Density-matrix bounds for the fulminate ion (CNO⁻) as C–N–O bends, (4e, 4o)

The model geometry is linear, with these bond lengths in Å: C–N 1.19; N–O 1.24. From there the angle C–N–O is set to θ = 120°, 135°, 150°, 165° and 180°. At each point H is the Coulomb Hamiltonian of 4 electrons in the 4 natural orbitals of a ¹A′ CASSCF/cc-pVDZ solution, with 9 inner orbitals (8 a′, 1 a″) kept full. This finite model is defined by its integrals in double precision, and its lower bounds say nothing about the continuum.

Orbitals at 165° (Cs labels; main atomic weights):
1 (a″): π(C–N); N 2p 52%, C 2p 43%
2 (a′): in-plane π(C–N); N 2p 52%, C 2p 41%
3 (a′): in-plane π*(C–N); C 2p 56%, N 2p 34%
4 (a″): π*(C–N); C 2p 54%, N 2p 37%

E(θ) is H's lowest singlet eigenvalue, in millihartree (mEh) from −167.082 hartree. The correlation energy will mean its depth below the restricted Hartree–Fock solution of H that is reached from Φ, the closed-shell determinant of these orbitals with most weight in that state. How do the lower bounds hold up along this path, and do MP2 or coupled cluster fall below them?

Energy bounds are rounded outwards (lower ones down, upper ones up), and MP2, CCSD and CCSD(T) energies towards E. The bounds' gaps, and the percentages that follow, come from the printed numbers.

⟨H⟩ is linear in the one- and two-electron density matrices (the moments), so its minimum under conditions that every state obeys is a lower bound, here certified in interval arithmetic. The minimizing moments are called the optimum. With annihilators a, occupations n = a†a and their total N, ⟨B†B⟩ ≥ 0 for any linear combination B of monomials aa (D), a†a† (Q) or a†a (G). For aaa (T1) or a†aa (T2), the three-electron terms cancel in ⟨B†B + BB†⟩ ≥ 0. The moments are spin-invariant, and obey the sum rules ⟨X(N − 4)⟩ = ⟨XS_z⟩ = 0 for X = 1 or a†a.

Full CI gives the trial state Ψ (¹A′), which is numerically exact, so the gaps below are the lower bounds' own slack.
θ | natural occupations | weight of Φ | correlation energy | E ≤
120° | 1.94 1.94 0.06 0.06 | 0.94 | 73.2 | −1.888
135° | 1.94 1.93 0.07 0.06 | 0.93 | 79.5 | −39.726
150° | 1.94 1.93 0.07 0.06 | 0.94 | 79.3 | −64.362
165° | 1.94 1.94 0.06 0.06 | 0.94 | 77.3 | −77.263
180° | 1.94 1.94 0.06 0.06 | 0.94 | 76.1 | −81.070

Lower bounds, with each gap as a share of the correlation energy:
θ | DQ | DQG | DQG+T1 | DQG+T1+T2
120° | −203 (275%) | −4.91 (4.1%) | −3.532 (2.2%) | −2.444 (0.76%)
135° | −253 (268%) | −42.68 (3.7%) | −41.523 (2.3%) | −40.414 (0.87%)
150° | −276 (267%) | −67.00 (3.3%) | −66.146 (2.2%) | −65.073 (0.90%)
165° | −286 (270%) | −79.68 (3.1%) | −79.028 (2.3%) | −77.968 (0.91%)
180° | −289 (273%) | −83.43 (3.1%) | −82.839 (2.3%) | −81.768 (0.92%)
mean seconds | 0.03 | 0.05 | 0.06 | 0.1

Next is the DQG optimum, uncertified. An eigenvalue is the least value of a condition's mean square over B with coefficients of norm 1 (– if above −10⁻⁵).
θ | DQG gap | largest difference from Ψ's occupations | T1 eigenvalue | T2 eigenvalue | gap closed by T1
120° | 3.022 | 0.0074 | −0.0071 | −0.012 | 46%
135° | 2.954 | 0.0069 | −0.0055 | −0.0087 | 39%
150° | 2.638 | 0.0059 | −0.0030 | −0.0051 | 32%
165° | 2.417 | 0.0051 | −0.0013 | −0.0024 | 27%
180° | 2.36 | 0.0048 | −0.0010 | −0.0020 | 25%

At 120°, where the DQG gap is largest in mEh, Ψ has the leading weights |2200⟩ 0.939, |1111⟩ 0.022, |0220⟩ 0.018 (digits are occupations of that point's natural orbitals, in order). The DQG optimum violates T1, for example on orbitals 1 [π(C–N)], 2 [mixed], 3 [π*(C–N)] and 4 [in-plane π*(C–N)]. Take B₁ = a₄↓a₂↑a₁↑ and B₂ = a₃↑a₁↓a₁↑ (braces are anticommutators).
rounded mean of | Ψ | DQG
{B₁†, B₁} = n₁↑n₂↑n₄↓ + (1−n₁↑)(1−n₂↑)(1−n₄↓) = 1 − n₁↑ − n₂↑ − n₄↓ + n₁↑n₂↑ + n₁↑n₄↓ + n₂↑n₄↓ | 0.0056 | 0.0054
{B₂†, B₂} = n₁↑n₁↓n₃↑ + (1−n₁↑)(1−n₁↓)(1−n₃↑) | 0.0016 | −0.0009
{B₁†, B₂} = [n₁↑ + (1−n₁↑)]a†₂↑a†₄↓a₃↑a₁↓ = a†₂↑a†₄↓a₃↑a₁↓ | 0.0029 | 0.0055
The last column's −0.0009 for B₂ is already impossible, and the cross term makes it worse. For B = B₁ − B₂, ⟨B†B + BB†⟩ = 0.0054 − 0.0009 − 2×0.0055 = −0.0065, against 0.0014 in Ψ. Alone, this 2×2 block gives E ≥ −4.71, closing 6.6% of the gap.

At 165°, Ψ has the leading weights |2200⟩ 0.941, |1111⟩ 0.022, |2020⟩ 0.018. The DQG optimum violates T1, for example on orbitals 1 [π(C–N)], 2 [in-plane π(C–N)], 3 [in-plane π*(C–N)] and 4 [π*(C–N)]. Take B₁ = a₃↓a₃↑a₁↑ and B₂ = a₄↑a₃↑a₂↓.
rounded mean of | Ψ | DQG
{B₁†, B₁} = n₁↑n₃↑n₃↓ + (1−n₁↑)(1−n₃↑)(1−n₃↓) = 1 − n₁↑ − n₃↑ − n₃↓ + n₁↑n₃↑ + n₁↑n₃↓ + n₃↑n₃↓ | 0.0343 | 0.0384
{B₂†, B₂} = n₂↓n₃↑n₄↑ + (1−n₂↓)(1−n₃↑)(1−n₄↑) | 0.0064 | 0.0060
{B₁†, B₂} = [n₃↑ + (1−n₃↑)]a†₁↑a†₃↓a₄↑a₂↓ = a†₁↑a†₃↓a₄↑a₂↓ | 0.0148 | 0.0163
In the last column the cross term's size exceeds the Cauchy–Schwarz limit √(0.0384×0.0060) = 0.0152. For B = B₁ − 2B₂, ⟨B†B + BB†⟩ = 0.0384 + 4×0.0060 − 4×0.0163 = −0.0028, against 0.0007 in Ψ. Alone, this 2×2 block gives E ≥ −79.32, closing 15% of the gap.

At 180°, Ψ has the leading weights |2200⟩ 0.943, |1111⟩ 0.022, |0220⟩ 0.016. The DQG optimum violates T2, for example on orbitals 1, 2 [π(C–N)] and 3, 4 [π*(C–N)]. Take B₁ = a†₄↓a₃↑a₂↑ and B₂ = a†₂↓a₂↑a₁↑.
rounded mean of | Ψ | DQG
{B₁†, B₁} = n₂↑n₃↑(1−n₄↓) + (1−n₂↑)(1−n₃↑)n₄↓ = n₄↓ + n₂↑n₃↑ − n₂↑n₄↓ − n₃↑n₄↓ | 0.0327 | 0.0365
{B₂†, B₂} = n₁↑n₂↑(1−n₂↓) + (1−n₁↑)(1−n₂↑)n₂↓ | 0.0067 | 0.0064
{B₁†, B₂} = −[n₂↑ + (1−n₂↑)]a†₂↓a†₃↑a₄↓a₁↑ = −a†₂↓a†₃↑a₄↓a₁↑ | −0.0148 | −0.0163
In the last column the cross term's size exceeds the Cauchy–Schwarz limit √(0.0365×0.0064) = 0.0153. For B = B₁ + 2B₂, ⟨B†B + BB†⟩ = 0.0365 + 4×0.0064 − 4×0.0163 = −0.0031, against 0.0003 in Ψ. Alone, this 2×2 block, the better of two tried, gives E ≥ −83.11, closing 14% of the gap.

MP2, CCSD (iterated from the CISD amplitudes) and CCSD(T) are floating-point values for the same H, on the restricted Hartree–Fock solution that Φ relaxes to.
θ | HOMO–LUMO gap (hartree) | MP2 | CCSD | CCSD(T)
120° | 0.73 | 15.4 | −0.33 | −1.20
135° | 0.71 | −24.2 | −38.44 | −38.91
150° | 0.74 | −50.9 | −63.40 | −63.54
165° | 0.78 | −65.0 | −76.44 | −76.48
180° | 0.79 | −69.4 | −80.28 | −80.30
All the values shown lie above the upper bounds, and so above E.

One point's lower bound and another's upper bound enclose E(120°) − E(180°), which the trial energies put at 79.182.
conditions | at least | at most | width over that
DQG | −4.91 − (−81.070) = 76.16 | −1.888 − (−83.43) = 81.542 | 6.8%
DQG+T1 | −3.532 − (−81.070) = 77.538 | −1.888 − (−82.839) = 80.951 | 4.3%
DQG+T1+T2 | −2.444 − (−81.070) = 78.626 | −1.888 − (−81.768) = 79.88 | 1.6%
DQG proves that 180° is the lowest of these points in this orbital space, whereas DQ cannot rule out 120°, 135°, 150° or 165°.